Binary alloy on the spinel cation lattice, with V₁, V₂, W₁, W₂, ε_A and ε_B

The infinite spinel cation lattice has sites (1,1,−3), (3,−1,−1) of type A and (0,0,0), (2,2,0), (2,0,2), (0,2,2) of type B, repeated with periods (4,4,0), (4,0,4) and (0,4,4), with metric R² = x² + y² + z². Each site has an occupation n = 0 or 1, and H = Σ V nᵢnⱼ + Σ W nᵢnⱼnₖ, counting each pair once, with couplings labelled by symmetry class. A solute atom also costs ε_A on type A and ε_B on type B. A solute atom has n = 1, and a host atom n = 0. W₁ acts on every image of the equilateral triangle (0,0,0), (2,2,0), (2,0,2) (4/3 per site). W₂ acts on every image of the triangle (0,0,0), (−3,1,1), (0,2,2) (2 per site).

class | R² | example | pairs per site
1 | 8 | (0,0,0) to (2,2,0), B–B | 2
2 | 11 | (−3,1,1) to (0,0,0), A–B | 4

Bound the least energy per site E₀ at each concentration θ from 0 to 1, for (V₁, V₂, W₁, W₂, ε_A, ε_B) = (10, 4, −2, −3, 0, 9), (6, −1, 2, −2, 0, 6), (3, 1, −2, 1, 0, 0), (10, 5, 1, −4, 5, 0) and (6, 6, 1, −1, 0, 0).

With spatial averages θ = ⟨n⟩, P = ⟨nᵢnⱼ⟩ and T = ⟨nᵢnⱼnₖ⟩, the energy per site is E = 2V₁P₁ + 4V₂P₂ + (4/3)W₁T₁ + 2W₂T₂ + (1/3)ε_A θ_A + (2/3)ε_B θ_B. An inequality that holds in every state of a small cluster can be averaged over all the cluster's symmetry images. That makes it a linear constraint on these moments in any configuration, periodic or not. Below, a, b, c, … are the values on a cluster's sites, in order, and brackets give the classes of their pairs. Coexisting domains of two structures attain the chord between their points (θ, E). Kanamori's method proves a chord to be E₀ by writing E minus the chord as a sum of nonnegative terms. Overall θ = (θ_A + 2θ_B)/3.

For (10, 4, −2, −3, 0, 9), E = 6θ_B + 20P₁ + 16P₂ − (8/3)T₁ − 6T₂. A search of periodic cells suggests these structures, with moments (θ_A, θ_B, P₁, P₂, T₁, T₂):
I: the pure host; (0, 0, 0, 0, 0, 0); θ = 0, E = 0
II: solute atoms on type A and host atoms on type B; (1, 0, 0, 0, 0, 0); θ = 1/3, E = 0
III: solute atoms only where x + y + z ≡ 0, 1, 7 mod 8 (6-site cell, space group R-3m); (1, 1/4, 0, 1/4, 0, 0); θ = 1/2, E = 11/2
IV: host atoms only where x ≡ 2 mod 4 (6-site cell, space group Imma); (1, 1/2, 1/6, 1/2, 0, 1/6); θ = 2/3, E = 40/3
V: host atoms only where x + y − z ≡ 4 mod 8 (6-site cell, space group R-3m); (1, 3/4, 1/2, 3/4, 1/4, 1/2); θ = 5/6, E = 137/6
VI: the pure solute; (1, 1, 1, 1, 1, 1); θ = 1, E = 100/3

On the triangle a (0,0,0), b (−3,1,1), c (0,2,2) [types BAB; ab, bc in class 2; abc in T₂], ⟨ab(1−c) + bc(1−a)⟩ = 2P₂ − 2T₂, so L₁ = P₂ − T₂ ≥ 0.
On the equilateral triangle a (0,0,0), b (2,2,0), c (2,0,2) [types BBB; all pairs in class 1; abc in T₁], ⟨ab(1−c) + ac(1−b) + bc(1−a)⟩ = 3P₁ − 3T₁, so L₂ = P₁ − T₁ ≥ 0.
Chord I–II is exact, as E = 6L₁ + (8/3)L₂ + 6θ_B + (52/3)P₁ + 10P₂ ≥ 0.
On (0,0,0), (−3,1,1), (0,2,2) [types BAB; ac in class 1; ab, bc in 2; abc in T₂], L₃ = ⟨(1−a)(1−b)(1−c)⟩ = 1 − θ_A − 2θ_B + P₁ + 2P₂ − T₂ ≥ 0.
Chord II–III is exact, as E − (33θ − 11) = (8/3)L₂ + 8L₃ + 3(1 − θ_A) + (28/3)P₁ + 2T₂ ≥ 0.
On (0,0,0), (−3,1,1) [types BA; in class 2], L₄ = ⟨(1−a)(1−b)⟩ = 1 − θ_A − θ_B + P₂ ≥ 0.
On the regular tetrahedron a (0,0,0), b (2,2,0), c (2,0,2), d (0,2,2) [types BBBB], add these lines, whose means follow the arrows:
  −4(a + b + c + d) → −16θ_B
  4(ab + ac + ad + bc + bd + cd) → 24P₁
  −3(abc + abd + acd + bcd) → −12T₁
Over 2⁴ states the least sum is −4, so L₅ = 1 − 4θ_B + 6P₁ − 3T₁ ≥ 0.
Chord III–IV is exact, as E − (47θ − 18) = 6L₃ + 4L₄ + (7/3)L₅ + (17/3)(1 − θ_A) + (13/3)T₁ ≥ 0.
On the sites of L₂, L₆ = ⟨(1−a)(1−b)(1−c)⟩ = 1 − 3θ_B + 3P₁ − T₁ ≥ 0.
On the regular tetrahedron a (0,0,0), b (2,2,0), c (2,0,2), d (0,2,2) [types BBBB; all pairs in class 1], the integer N = a+b+c+d has ⟨N⟩ = 4θ_B and ⟨N²⟩ = 4θ_B + 12P₁, so (N−2)(N−3) ≥ 0 gives L₇ = 3 − 8θ_B + 6P₁ ≥ 0.
Chord IV–V is exact, as E − (57θ − 74/3) = 6L₃ + 4L₄ + (8/3)L₆ + L₇ + 9(1 − θ_A) ≥ 0.
On (0,0,0), (2,2,0) [types BB; in class 1], L₈ = ⟨(1−a)(1−b)⟩ = 1 − 2θ_B + P₁ ≥ 0.
Chord V–VI is exact, as E − (63θ − 89/3) = 6L₃ + 4L₄ + (8/3)L₆ + 6L₈ + 11(1 − θ_A) ≥ 0.

The formation energies E − (100/3)θ are −100/9 (II), −67/6 (III), −80/9 (IV) and −89/18 (V). A linear program at fixed θ also bounds E₀, starting from the range that the one-site moments leave each term alone (Fréchet's inequalities). The table gives its bound at the θ of II, III, IV and V as larger clusters are admitted, and the worst gap there, relative to the 460/81 by which II beats a random arrangement with the same θ, which has E = 460/81.

θ | 1/3 | 1/2 | 2/3 | 5/6 | gap
each term alone (Fréchet) | −8/9 | −4/3 | 20/3 | 20 | 120%
plus L on ≤ 3 sites | 0 | 11/2 | 40/3 | 137/6 | 0
plus L on ≤ 4 sites | 0 | 11/2 | 40/3 | 137/6 | 0

For (6, −1, 2, −2, 0, 6), E = 4θ_B + 12P₁ − 4P₂ + (8/3)T₁ − 4T₂. The candidates are:
I: θ = 0, E = 0
III: θ = 1/2, E = 0
IV: θ = 2/3, E = 4/3
V: θ = 5/6, E = 14/3
VI: θ = 1, E = 32/3

On the sites of L₄, L₉ = ⟨a(1−b)⟩ = θ_B − P₂ ≥ 0.
On (0,0,0), (−3,1,1), (0,2,2) [types BAB; ac in class 1; abc in T₂], L₁₀ = ⟨ac(1−b)⟩ = P₁ − T₂ ≥ 0.
Chord I–III is exact, as E = 4L₉ + 4L₁₀ + 8P₁ + (8/3)T₁ ≥ 0.
Chord III–IV is exact, as E − (8θ − 4) = (4/3)L₅ + 4L₉ + 4L₁₀ + (8/3)(1 − θ_A) + (20/3)T₁ ≥ 0.
On the sites of L₅, add:
  a + b + c + d → 4θ_B
  −2(ab + ac + ad + bc + bd + cd) → −12P₁
  3(abc + abd + acd + bcd) → 12T₁
Over 2⁴ states the least sum is 0, so L₁₁ = θ_B − 3P₁ + 3T₁ ≥ 0.
Chord IV–V is exact, as E − (20θ − 12) = (16/9)L₇ + 4L₉ + 4L₁₀ + (8/9)L₁₁ + (20/3)(1 − θ_A) ≥ 0.
On the sites of L₂, ⟨a(1−b)(1−c) + b(1−a)(1−c) + c(1−a)(1−b)⟩ = 3θ_B − 6P₁ + 3T₁, so L₁₂ = θ_B − 2P₁ + T₁ ≥ 0.
Chord V–VI is exact, as E − (36θ − 76/3) = (40/3)L₈ + 4L₉ + 4L₁₀ + (8/3)L₁₂ + 12(1 − θ_A) ≥ 0.
The formation energies E − (32/3)θ are −16/3 (III), −52/9 (IV) and −38/9 (V).

For (3, 1, −2, 1, 0, 0), E = 6P₁ + 4P₂ − (8/3)T₁ + 2T₂. The candidates are:
I: θ = 0, E = 0
II: θ = 1/3, E = 0
III: θ = 1/2, E = 1
VII: host atoms on type A and solute atoms on type B; (0, 1, 1, 0, 1, 0); θ = 2/3, E = 10/3
VI: θ = 1, E = 28/3

Chord I–II is exact, as E = (8/3)L₂ + (10/3)P₁ + 4P₂ + 2T₂ ≥ 0.
Chord II–III is exact, as E − (6θ − 2) = (8/3)L₂ + 2L₃ + (4/3)P₁ + 4T₂ ≥ 0.
On the sites of L₃, ⟨a(1−b)(1−c) + c(1−a)(1−b)⟩ = 2θ_B − 2P₁ − 2P₂ + 2T₂, so L₁₃ = θ_B − P₁ − P₂ + T₂ ≥ 0.
On the tetrahedron a (3,−1,−1), b (0,0,0), c (2,2,0), d (2,0,2) [types ABBB; ab, ac, ad in class 2; bcd in T₁], L₁₄ = ⟨abcd + b(1−a)(1−c)(1−d) + (1−a)(1−b)(1−d) + (1−a)(1−b)(1−c)⟩ = 2 − 2θ_A − 3θ_B + 3P₂ + T₁ ≥ 0.
Chord III–VII is exact, as E − (14θ − 6) = 2L₄ + (4/3)L₅ + 2L₁₃ + (4/3)L₁₄ ≥ 0.
Chord VII–VI is exact, as E − (18θ − 26/3) = 6L₄ + (8/3)L₆ + 2L₁₃ ≥ 0.
The formation energies E − (28/3)θ are −28/9 (II), −11/3 (III) and −26/9 (VII).

For (10, 5, 1, −4, 5, 0), E = (5/3)θ_A + 20P₁ + 20P₂ + (4/3)T₁ − 8T₂. The candidates are:
I: θ = 0, E = 0
VIII: solute atoms only where x + y + z ≡ 0 mod 8 (6-site cell, space group R-3m); (0, 1/4, 0, 0, 0, 0); θ = 1/6, E = 0
IX: solute atoms only at (1,1,−3), (6,0,−2), (−2,−2,0), (4,4,0), (−2,6,0), (4,−2,2), (0,2,2), (−5,3,3), (−2,0,6), with periods (8,−4,4), (4,8,−4), (−4,4,8) (42-site cell, space group R-3); (1/7, 1/4, 0, 0, 0, 0); θ = 3/14, E = 5/21
II: θ = 1/3, E = 5/3
III: θ = 1/2, E = 20/3
IV: θ = 2/3, E = 41/3
V: θ = 5/6, E = 23
VI: θ = 1, E = 35

Chord I–VIII is exact, as E = 8L₁ + (5/3)θ_A + 20P₁ + 12P₂ + (4/3)T₁ ≥ 0.
Chord VIII–IX is exact, as E − (5θ − 5/6) = 8L₁ + (5/6)L₅ + 15P₁ + 12P₂ + (23/6)T₁ ≥ 0.
On a (2,−2,−4), b (4,0,−4), c (1,1,−3), d (2,−4,−2), e (0,−2,−2), f (6,0,−2), g (4,2,−2), k (3,−1,−1), l (4,−4,0), m (6,−2,0), o (0,0,0), p (2,2,0), r (1,−3,1), s (5,1,1), t (4,−2,2), u (2,0,2), v (0,2,2) [types BBABBBBABBBBAABBB], add:
  −(c + r + s) − 6k → −9θ_A
  −2(a + b + d + e + f + g + l + m + t) − 3(o + p + u + v) → −30θ_B
  5(op + ou + pu) + 4(ae + bg + de + fg + lt + mt) + 3(ov + pv + uv) + 2(ab + ad + bf + dl + eo + fm + gp + lm + tu) → 66P₁
  2(ac + ak + bc + bk + ce + cg + dk + dr + ek + er + fk + fs + gk + gs + kl + km + ko + kp + kt + ku + lr + ms + rt + st) + co + cp + or + ps + ru + su → 54P₂
  cv + rv + sv − (cu + os + pr) → 0, in a further class 5, with R² = 27
  −3(opv + ouv + puv) − 6(ade + bfg + lmt + opu) → −33T₁
  −2(abk + dkl + eko + fkm + gkp + ktu) − 3(cop + oru + psu) − 4(ace + bcg + der + fgs + lrt + mst) → −45T₂
Over 2¹⁷ states the least sum is −9, so L₁₅ = 3 − 3θ_A − 10θ_B + 22P₁ + 18P₂ − 11T₁ − 15T₂ ≥ 0.
Chord IX–II is not proved: E − (12θ − 43/18) = (1/18)L₅ + (7/9)L₁₅ + (23/9)P₁ + 6P₂ + (181/18)T₁ + (11/3)T₂ ≥ 0 falls 1/18 short, at moments (1/6, 1/4, 0, 0, 0, 0) for which no structure was found.
On the tetrahedron a (3,−1,−1), b (0,0,0), c (2,2,0), d (2,0,2) [types ABBB; bc, bd, cd in 1; ab, ac, ad in 2], N = a+b+c+d has ⟨N⟩ = θ_A + 3θ_B and ⟨N²⟩ = θ_A + 3θ_B + 6P₁ + 6P₂, so (N−1)(N−2) ≥ 0 gives L₁₆ = 1 − θ_A − 3θ_B + 3P₁ + 3P₂ ≥ 0.
Chord II–III is exact, as E − (30θ − 25/3) = (11/3)L₃ + (2/3)L₄ + (13/3)L₁₀ + 4L₁₆ + (4/3)T₁ ≥ 0.
Chord III–IV is exact, as E − (42θ − 43/3) = (23/3)L₃ + (14/3)L₄ + 2L₅ + (1/3)L₁₀ + (22/3)T₁ ≥ 0.
Chord IV–V is exact, as E − (56θ − 71/3) = 3L₃ + 14L₄ + (20/9)L₇ + 5L₁₀ + (4/9)L₁₁ ≥ 0.
Chord V–VI is exact, as E − (72θ − 37) = 20L₄ + (44/3)L₈ + 8L₁₀ + (4/3)L₁₂ + (7/3)(1 − θ_A) ≥ 0.
The formation energies E − 35θ are −35/6 (VIII), −305/42 (IX), −10 (II), −65/6 (III), −29/3 (IV) and −37/6 (V). At θ = 1/2 the linear program's bound, with Fréchet's inequalities always kept, drops from 20/3 to 37/6 without L₃. No other single L matters there.

For (6, 6, 1, −1, 0, 0), E = 12P₁ + 24P₂ + (4/3)T₁ − 2T₂. The candidates are:
I: θ = 0, E = 0
II: θ = 1/3, E = 0
III: θ = 1/2, E = 6
VII: θ = 2/3, E = 40/3
X: host atoms only at (1,1,−3), (6,0,−2), (0,6,−2), (2,−6,0), (−2,−2,0), (4,4,0), (−2,6,0), (4,−2,2), (2,0,2), (0,2,2), (−5,3,3), (−2,0,6), with periods (8,−4,4), (4,8,−4), (−4,4,8) (42-site cell, space group R-3); (6/7, 9/14, 5/14, 1/2, 1/7, 3/14); θ = 5/7, E = 337/21
XI: host atoms only at (1,1,−3), (6,0,−2), (−2,−2,0), (4,4,0), (−2,6,0), (4,−2,2), (0,2,2), (−5,3,3), (−2,0,6), with periods (8,−4,4), (4,8,−4), (−4,4,8) (42-site cell, space group R-3); (6/7, 3/4, 1/2, 17/28, 1/4, 5/14); θ = 11/14, E = 424/21
V: θ = 5/6, E = 70/3
VI: θ = 1, E = 106/3

Chord I–II is exact, as E = 2L₁ + 12P₁ + 22P₂ + (4/3)T₁ ≥ 0.
Chord II–III is exact, as E − (36θ − 12) = 8L₃ + (4/3)L₁₄ + (4/3)L₁₆ + 6T₂ ≥ 0.
Chord III–VII is exact, as E − (44θ − 16) = 4L₃ + (4/3)L₅ + (16/3)L₁₄ + 2T₂ ≥ 0.
On (3,−1,−1), (0,0,0), (3,3,3) [types ABA; ab in 2; bc in a further class 5′, with R² = 27; ac in a further class 6, with R² = 32], (a+b−c)(a+b−c−1) ≥ 0 gives θ_A + P₂ − P₅′ − P₆ ≥ 0. On a (3,−1,−1), b (0,0,0), c (2,2,0), d (2,0,2), e (0,2,2) [types ABBBB; bc, bd, be, cd, ce, de in 1; ab, ac, ad in 2; ae in 5′], N = a+b+c+d+e has ⟨N⟩ = θ_A + 4θ_B and ⟨N²⟩ = θ_A + 4θ_B + 12P₁ + 6P₂ + 2P₅′, so (N−3)(N−4) ≥ 0 gives 6 − 3θ_A − 12θ_B + 6P₁ + 3P₂ + P₅′ ≥ 0. On a (1,1,−3), b (3,−1,−1), c (−1,3,−1), d (0,0,0), e (2,2,0) [types AAABB; de in 1; ad, ae, bd, be, cd, ce in 2; ab, ac in a further class 3, with R² = 12; bc in 6], N = a+b+c+d+e has ⟨N⟩ = 3θ_A + 2θ_B and ⟨N²⟩ = 3θ_A + 2θ_B + 2P₁ + 12P₂ + 4P₃ + 2P₆, so (N−3)(N−4) ≥ 0 gives 6 − 9θ_A − 6θ_B + P₁ + 6P₂ + 2P₃ + P₆ ≥ 0. On the centred tetrahedron a (5,−3,−3), b (1,1,−3), c (3,−1,−1), d (1,−3,1), e (5,1,1) [types AAAAA; ac, bc, cd, ce in 3; ab, ad, ae, bd, be, de in 6], N = a+b−c+d+e has ⟨N⟩ = 3θ_A and ⟨N²⟩ = 5θ_A − 8P₃ + 12P₆, so (N−2)(N−3) ≥ 0 gives 3 − 5θ_A − 4P₃ + 6P₆ ≥ 0. Adding these four with weights 8, 8, 2 and 1 cancels P₃, P₅′ and P₆ and leaves L₁₇ = 63 − 39θ_A − 108θ_B + 50P₁ + 44P₂ ≥ 0.
On a cluster of 18 sites, optimized weights (not listed), checked on all 2¹⁸ states, give L₁₈ = 10 − 7θ_A − 7θ_B − 8P₁ + 2P₂ + 5T₁ + 8T₂ ≥ 0.
Chord VII–X is not proved: E − (57θ − 6749/273) = (106/13)L₃ + (342/91)L₄ + (860/273)L₆ + (58/91)L₁₄ + (1/91)L₁₇ + (10/13)L₁₈ ≥ 0 falls 5/91 short.
Chord X–XI is not proved: E − (58θ − 229/9) = (82/9)L₃ + 4L₄ + (28/9)L₆ + (1/9)L₇ + (8/9)L₁₈ ≥ 0 falls 4/63 short, at moments (5/6, 3/4, 1/2, 7/12, 1/4, 1/3) for which no structure was found.
Chord XI–V is exact, as E − (66θ − 95/3) = 2L₃ + 20L₄ + (5/9)L₇ + 8L₈ + (4/9)L₁₁ ≥ 0.
Chord V–VI is exact, as E − (72θ − 110/3) = 24L₄ + (38/3)L₈ + 2L₁₀ + (4/3)L₁₂ ≥ 0.
The formation energies E − (106/3)θ are −106/9 (II), −35/3 (III), −92/9 (VII), −193/21 (X), −53/7 (XI) and −55/9 (V).

The searches whose results were kept took 4 s.